Quantum Max Cut on a graph with 10 vertices and 15 edges

On 10 qubits, hᵢⱼ = (1 − SWAPᵢⱼ)/2 projects on a singlet. Bound the top eigenvalue λ of Σ hᵢⱼ over the 15 edges 1–2, 1–6, 2–3, 2–10, 3–4, 4–5, 4–8, 5–6, 5–7, 5–8, 6–7, 7–8, 7–9, 8–9, 9–10.

Bounds are rounded outwards (lower ones down, upper ones up). Percentages come from the printed bounds, and the share of λ that the matching achieves is rounded down.

Any state's score bounds λ from below. A maximum cut, {1,3,5,7,8,10} | {2,4,6,9}, misses 5–7, 5–8, 7–8, and scores 12/2 as a product state. Singlets on the matching 1–2, 3–4, 5–6, 7–8, 9–10 leave 1/4 on the other edges, and score 5 + 10/4 = 7.5.

From above, a star of d edges has Σh ≤ (d+1)/2, so the positive parts of 2⟨h⟩ − 1 form a fractional matching. Its dual, yᵢ + yⱼ ≥ 1 with y = 1/2 on every vertex, gives λ ≤ (15 + 5)/2 = 10.

Squares of Hermitian operators are nonnegative, and expand by h² = h and {hᵢⱼ, hᵢₖ} = (hᵢⱼ + hᵢₖ − hⱼₖ)/2. Images are under the 6 symmetries generated by (1 10)(5 8)(6 9) and (1 3)(4 6)(7 8).
  (3 − 2(h₁,₂ + h₁,₆))² = 9 − 6(h₁,₂ + h₁,₆) − 2h₂,₆, weight 1, 3 images
  (3 − 2(h₄,₅ + h₄,₈ + h₅,₈))² = 9 − 6(h₄,₅ + h₄,₈ + h₅,₈), weight 1, 3 images
The weighted sum is ≥ 0, with constant 3×9 + 3×9 = 54. Dropping non-edges, each coefficient of −h should reach 6:
  1–2, 2–3, 2–10: 6
  1–6, 3–4, 9–10: 6
  4–5, 4–8, 5–6, 6–7, 7–9, 8–9: 6
  5–7, 5–8, 7–8: 6
So λ ≤ 54/6 = 9.

Diagonalization certifies 8.3091 ≤ λ ≤ 8.3092. Measured from the lower end, the stars are 20% off and these squares 8.3%. At level k of a hierarchy, a semidefinite program finds the best sum of squares of degree-k polynomials in Paulis or swaps:
  Pauli level 1 (12 moments): λ ≤ 11.3019, 36% off
  swap level 1 (132 moments): λ ≤ 8.6144, 3.7% off
  Pauli level 2 (132 moments, 0.1 s): λ ≤ 8.4300, 1.5% off
  swap level 1 plus products of two edges (416 moments, 0.4 s): λ ≤ 8.3110, 0.023% off

Uncertified ⟨h⟩ at swap level 1 (in brackets, one of several top eigenstates, symmetrized), for one edge of each symmetry class: 0.63 (0.61) on 1–2, 0.77 (0.78) on 1–6, 0.49 (0.44) on 4–5, 0.49 (0.50) on 5–7. The relaxation puts 12.014 on the 36 pairs within {1…9}, where a total spin ≥ 1/2 allows (9 − 1)(9 + 3)/8 = 12. That constraint with its symmetry images gains almost nothing.

Total spin 5 scores 0. For each lower total spin S, the top eigenvalue, and its bound from swap level 1 with ⟨hS²⟩ = S(S+1)⟨h⟩ imposed:
  S = 4, irrep [9,1], dimension 10 − 1 = 9: x/2 ≈ 2.730, where x³ − 10x² + 29x − 23 = 0; bound 2.845
  S = 3, irrep [8,2], dimension 45 − 10 = 35: 4.935; bound 5.286
  S = 2, irrep [7,3], dimension 120 − 45 = 75: 6.861; bound 7.105
  S = 1, irrep [6,4], dimension 210 − 120 = 90: 7.924; bound 8.248
  S = 0, irrep [5,5], dimension 252 − 210 = 42: 8.309; bound 8.575
Only S = 0 has a bound reaching λ.

By the printed squares alone, the matching achieves 7.5/9 ≥ 83.3% of λ.